Casimir bounds for Ni₆Cr₂ as a singly bridged double cubane

Sites 1, 2, 3, 6, 7, 8 are Ni²⁺ (s = 1); sites 4, 5 are Cr³⁺ (s = 3/2). H = Σ J Sᵢ·Sⱼ over 13 bonds (model values, cm⁻¹):
J = 20 on 1–4, 2–4, 3–4, 5–6, 5–7, 5–8
J = 12 on 4–5
J = 4 on 1–2, 1–3, 2–3, 6–7, 6–8, 7–8
Bound E₀, the lowest of its 11,664 energies, by splitting H into solvable pieces.

Bounds are rounded outwards (lower ones down, upper ones up). Gaps, the slack and its shares come from the printed numbers.

If H is a sum of pieces, E₀ is at least the sum of their lowest eigenvalues. S(A) sums the spins on the sites A, so S(A)² = Σ s(s+1) + 2Σ Sᵢ·Sⱼ. Two such spins of sizes a and b, coupled to c (written a ⊗ b → c), have S(A)·S(B) = [c(c+1) − a(a+1) − b(b+1)]/2. Images are under the 72 symmetries generated by (2 3), (7 8), (6 7), (1 2) and (1 6)(2 7)(3 8)(4 5).

Minimizing each bond, E₀ ≥ −6×4×1×(1 + 1) − 6×20×1×(3/2 + 1) − 12×(3/2)×(3/2 + 1) = −393. That would need S₄·S(1,2,3,5) = −3×2.5 − 3.75 = −11.25, below its minimum −8.25.

A star is a site with some of its neighbours. A linear program shares the couplings among stars:
  6 S₄·S(1,2,3,5) ≥ −6×(3/2)×(9/2 + 1) = −49.5; likewise S₅·S(4,6,7,8)
  2 S₁·S(2,3,4) ≥ −2×1×(7/2 + 1) = −9; likewise S₂·S(1,3,4), S₃·S(1,2,4), S₆·S(5,7,8), S₇·S(5,6,8) and S₈·S(5,6,7)
  12 S₄·S(1,2,3) ≥ −12×(3/2)×(3 + 1) = −72; likewise S₅·S(6,7,8)
Pairs in several pieces get their full J: 2×2 = 4 on 1–2; 12 + 6 + 2 = 20 on 1–4; 2×6 = 12 on 4–5 (and pairs equivalent by symmetry). So E₀ ≥ −2×49.5 − 6×9 − 2×72 = −297. No weights do better: ⟨Sᵢ·Sⱼ⟩ = −1.25 on 1–2, 1–3, 2–3, 6–7, 6–8, 7–8; −2 on 1–4, 2–4, 3–4, 5–6, 5–7, 5–8; −2.25 on 4–5 obeys all such inequalities at this energy. But it makes S(1,2,3,4)² = 9.75 + 2×(−3×1.25 − 3×2) = −9.75, below its minimum 0.75.

Adding triangles and tetrahedra:
  6 S₄·S(1,2,3,5) ≥ −6×(3/2)×(9/2 + 1) = −49.5; likewise S₅·S(4,6,7,8)
  2 S(1,2,3,4)² ≥ 2×(1/2)×(3/2) = 1.5; likewise S(5,6,7,8)²
  10 S₄·S(1,2,3) ≥ −10×(3/2)×(3 + 1) = −60; likewise S₅·S(6,7,8)
Pairs in several pieces get their full J: 10 + 6 + 4 = 20 on 1–4; 2×6 = 12 on 4–5 (and pairs equivalent by symmetry). Subtract the squares' s(s+1) terms, 4×3.75 + 12×2 = 39. So E₀ ≥ −2×49.5 + 2×1.5 − 2×60 − 39 = −255. Bicliques such as S(1,2)·S(3,4) gain nothing.

S(A)², S(B)² and S(A)·S(B) commute, so mixed pieces are solvable too, bonded or not:
  6 S₄·S(1,2,3,5) ≥ −6×(3/2)×(9/2 + 1) = −49.5; likewise S₅·S(4,6,7,8)
  14 S₄·S(1,2,3) + 2 S(1,2,3)² is least at 3/2 ⊗ 3 → 3/2: 14×(−6) + 2×12 = −60 [2 images]
Pairs in several pieces get their full J: 14 + 6 = 20 on 1–4; 2×6 = 12 on 4–5 (and pairs equivalent by symmetry). Subtract the squares' s(s+1) terms, 12×2 = 24. So E₀ ≥ −2×49.5 − 2×60 − 24 = −243.

Any state's mean energy bounds E₀ from above. A collinear state with 4, 6, 7, 8 down frustrates 1–2, 1–3, 2–3, 6–7, 6–8, 7–8 and gives −6×30 − 27 + 6×4 = −183. In a coupled state Sᵢ acts as gᵢS(A) (projection theorem), with g = 1 at first. Joining A to B adds the energy K times the product S(A)·S(B), where K = Σ J gᵢgⱼ over the bonds between them:
  Align S(1,2,3) to 3: g = 1/3, inner bonds 3×4×1 = 12.
  Align S(6,7,8) to 3: g = 1/3, inner bonds 3×4×1 = 12.
  S₅ with S(6,7,8), 3/2 ⊗ 3 → 3/2: product (3.75 − 3.75 − 12)/2 = −6, K = 3×20×(1/3) = 20, energy −120; g scales by (3.75 − 6)/3.75 = −3/5 and 8/5.
  S₄ with S(5,6,7,8), 3/2 ⊗ 3/2 → 3: product (12 − 3.75 − 3.75)/2 = 2.25, K = 12×(−3/5) = −7.2, energy −16.2; g scales by 1/2 and 1/2.
  S(1,2,3) with S(4…8), 3 ⊗ 3 → 0: product (0 − 12 − 12)/2 = −12, K = 3×20×(1/3)×(1/2) = 10, energy −120.
So E₀ ≤ 2×12 − 2×120 − 16.2 = −232.2, with S = 0.

method | certified E₀ | relative gap to −236.855
13 bonds | ≥ −393.00 | 66%
+ 46 stars | ≥ −297.00 | 25%
+ 10 triangles and tetrahedra | ≥ −255.00 | 7.7%
+ 6 bicliques | ≥ −255.00 | 7.7%
4 pieces as above | ≥ −243.00 | 2.6%
SDP, ⟨O†O⟩ ≥ 0 for O linear in the spins (5 moments, <0.1 s) | ≥ −325.64 | 37%
SDP, O quadratic (37 moments, <0.1 s) | ≥ −236.928 | 0.031%
collinear | ≤ −183.00 | 23%
coupled | ≤ −232.20 | 2.0%
diagonalization (blocks ≤ 405, 0.2 s) | −236.856 to −236.855 | 0

Uncertified ⟨Sᵢ·Sⱼ⟩, averaged over images, in the ground state (coupled state in brackets): 1.00 (1.00) on 1–2, −1.97 (−2.00) on 1–4, −2.06 (−1.35) on 4–5. The last split's slack, −236.855 + 243 = 6.145, divides among its pieces by how far their means in that state (from unrounded correlations) exceed their minima:
piece | mean | minimum | share with images
6 S₄·S(1,2,3,5) | −47.77 | −49.5 | 56%
14 S₄·S(1,2,3) + 2 S(1,2,3)² | −58.66 | −60 | 44%

Diagonalization finds S = 0 for the ground state. It puts other total spins, led by 1, above −234.24, so at least 2.615 cm⁻¹ higher.